A ring of 15 squares around 1/2 of a flux quantum

A B C D ·
E ○ ○ F G
H ○ ○ I ·
J ○ K L ·
M N O · ·

A flux f = 1/2 threads the hole ○, and the lettered unit squares are field-free, with Neumann walls. Bound the lowest eigenvalue λ₁ of the continuum magnetic Laplacian.

Bounds, including those on the difference between two levels, are rounded outwards (lower ones down, upper ones up). Gaps and that difference come from the printed bounds.

For an upper bound, let ψ have constant modulus, and let its phase change only across the strips from the hole to the outside: B, C, E, H, I, J and N of length 1; FG, KL and KO of length 2. They cross at right angles in K, and add like resistors, to Σ1/length = 17/2, so λ₁ ≤ π²/(15×17/2) ≤ 0.0775.

From below, split ψ into its means on the squares and a remainder, which costs at least π². That gives 1/λ₁ ≤ 1/a + 1/π², where a is the lowest level of the squares' graph Laplacian, with the phase π on MN. Less 0.0434, that matrix has these Gaussian pivots:

square | neighbours | diagonal | pivot
A | B E | 1.9566 | 1.957
B | A C | 1.9566 | 1.446
C | B D | 1.9566 | 1.265
D | C F | 1.9566 | 1.166
E | A H | 1.9566 | 1.099
F | D G I | 2.9566 | 2.047
G | F | 0.9566 | 0.468
H | E J | 1.9566 | 0.999
I | F L | 1.9566 | 0.910
J | H M | 1.9566 | 0.903
K | L O | 1.9566 | 1.957
L | I K | 1.9566 | 0.283
M | J N | 1.9566 | 0.602
N | M O | 1.9566 | 0.295
O | K N | 1.9566 | 0.00096

All 15 are positive, so a > 0.0434 and λ₁ ≥ 0.0432. On Crouzeix–Raviart triangles of diameter h:

h | edges | Liu's bound | linear Ritz | gap/Ritz | time
1 | 105 | 0.0481 | 0.0569 | 15% | 30 ms
1/2 | 390 | 0.0503 | 0.0538 | 6.5% | 30 ms
1/4 | 1500 | 0.0512 | 0.0527 | 2.8% | 60 ms
1/8 | 5880 | 0.05162 | 0.05217 | 1.1% | 0.2 s

Given Liu's bound on a higher level, Lehmann–Goerisch with quartic elements encloses two.

f | graph bound | given | λ₁ | λ₂ | strips' bound
1/16 | 0.000733 | λ₃ ≥ 0.252 | 0.0009021 to 0.0009022 | 0.1998 to 0.1999 | π²/8160 ≤ 0.00121
1/8 | 0.00292 | λ₃ ≥ 0.281 | 0.003606 to 0.003607 | 0.1750 to 0.1751 | π²/2040 ≤ 0.00484
1/4 | 0.0116 | λ₃ ≥ 0.343 | 0.01439 to 0.01440 | 0.1296 to 0.1297 | π²/510 ≤ 0.0194
3/8 | 0.0261 | λ₃ ≥ 0.405 | 0.03215 to 0.03217 | 0.09089 to 0.09090 | 3π²/680 ≤ 0.0436
7/16 | 0.0352 | λ₃ ≥ 0.433 | 0.04327 to 0.04328 | 0.07451 to 0.07453 | 49π²/8160 ≤ 0.0593
1/2 | 0.0432 | λ₃ ≥ 0.446 | 0.05188 to 0.05189 | 0.06415 to 0.06416 | 2π²/255 ≤ 0.0775

At f = 1/2 they avoid crossing by 0.0122 to 0.0123, and the lower quartic state has these probabilities, in percent and uncertified:

 1.9  4.0  7.3 10.0    ·
 0.5    ○    ○ 11.6 12.5
 0.1    ○    ○ 12.0    ·
 1.3    ○ 10.1 11.4    ·
 3.3  5.6  8.4    ·    ·